A ring of 24 squares around 1/10 of a flux quantum

· · A B C D E ·
· F G ○ ○ ○ H I
· J K ○ L M N O
P Q R S T U · ·
V W X · · · · ·

A flux f = 1/10 threads the hole ○, and the lettered unit squares are field-free, with Neumann walls. Bound the lowest eigenvalue λ₁ of the continuum magnetic Laplacian.

Bounds, including those on the difference between two levels, are rounded outwards (lower ones down, upper ones up). Gaps and that difference come from the printed bounds.

For an upper bound, let ψ have constant modulus, and let its phase change only across the strips from the hole to the outside: B, C, D and S of length 1; FG, HI, JK, LT and MU of length 2; LMNO of length 4. They cross at right angles in L and M, and add like resistors, to Σ1/length = 27/4, so λ₁ ≤ (π/5)²/(24×27/4) ≤ 0.00244.

From below, split ψ into its means on the squares and a remainder, which costs at least π². That gives 1/λ₁ ≤ 1/a + 1/π², where a is the lowest level of the squares' graph Laplacian, with the phase π/5 on RS. Less 0.00136, that matrix has these Gaussian pivots:

square | neighbours | diagonal | pivot
A | B G | 1.99864 | 1.999
B | A C | 1.99864 | 1.498
C | B D | 1.99864 | 1.331
D | C E | 1.99864 | 1.247
E | D H | 1.99864 | 1.197
F | G J | 1.99864 | 1.999
G | A F K | 2.99864 | 1.663
H | E I N | 2.99864 | 2.146
I | H O | 1.99864 | 1.533
J | F K Q | 2.99864 | 2.346
K | G J R | 2.99864 | 1.666
L | M T | 1.99864 | 1.999
M | L N U | 2.99864 | 2.498
N | H M O | 2.99864 | 1.987
O | I N | 1.99864 | 0.487
P | Q V | 1.99864 | 1.999
Q | J P R W | 3.99864 | 2.882
R | K Q S X | 3.99864 | 2.769
S | R T | 1.99864 | 1.637
T | L S U | 2.99864 | 1.722
U | M T | 1.99864 | 0.358
V | P W | 1.99864 | 1.378
W | Q V X | 2.99864 | 1.401
X | R W | 1.99864 | 8.4×10⁻⁶

All 24 are positive, so a > 0.00136 and λ₁ ≥ 0.00135. On Crouzeix–Raviart triangles of diameter h:

h | edges | Liu's bound | linear Ritz | gap/Ritz | time
1 | 162 | 0.00150 | 0.00186 | 19% | 10 ms
1/2 | 612 | 0.00159 | 0.00175 | 9.1% | 30 ms
1/4 | 2376 | 0.001637 | 0.001695 | 3.4% | 50 ms
1/8 | 9360 | 0.001653 | 0.001677 | 1.4% | 0.2 s

Given Liu's bound on a higher level, Lehmann–Goerisch with quartic elements encloses two.

f | graph bound | given | λ₁ | λ₂ | strips' bound
1/12 | 0.000944 | λ₃ ≥ 0.251 | 0.001157 to 0.001158 | 0.1136 to 0.1137 | π²/5832 ≤ 0.00170
1/10 | 0.00135 | λ₃ ≥ 0.252 | 0.001665 to 0.001666 | 0.1119 to 0.1121 | π²/4050 ≤ 0.00244
1/6 | 0.00374 | λ₃ ≥ 0.262 | 0.004594 to 0.004595 | 0.1033 to 0.1034 | π²/1458 ≤ 0.00677
1/4 | 0.00831 | λ₃ ≥ 0.276 | 0.01018 to 0.01019 | 0.08966 to 0.08967 | π²/648 ≤ 0.0153
1/3 | 0.0143 | λ₃ ≥ 0.291 | 0.01759 to 0.01760 | 0.07528 to 0.07529 | 2π²/729 ≤ 0.0271
5/12 | 0.0210 | λ₃ ≥ 0.301 | 0.02579 to 0.02580 | 0.06248 to 0.06249 | 25π²/5832 ≤ 0.0424
1/2 | 0.0250 | λ₃ ≥ 0.305 | 0.03053 to 0.03054 | 0.05615 to 0.05616 | π²/162 ≤ 0.0610

At f = 1/2 they avoid crossing by 0.0256 to 0.0257, and the lower quartic state has these probabilities, in percent and uncertified:

   ·    ·  3.1  1.6  0.4 <0.1  0.5    ·
   ·  5.4  4.6    ○    ○    ○  1.3  1.5
   ·  6.2  5.9    ○  4.3  3.4  2.2  1.9
 7.5  7.0  6.6  5.7  4.7  4.0    ·    ·
 7.7  7.4  7.1    ·    ·    ·    ·    ·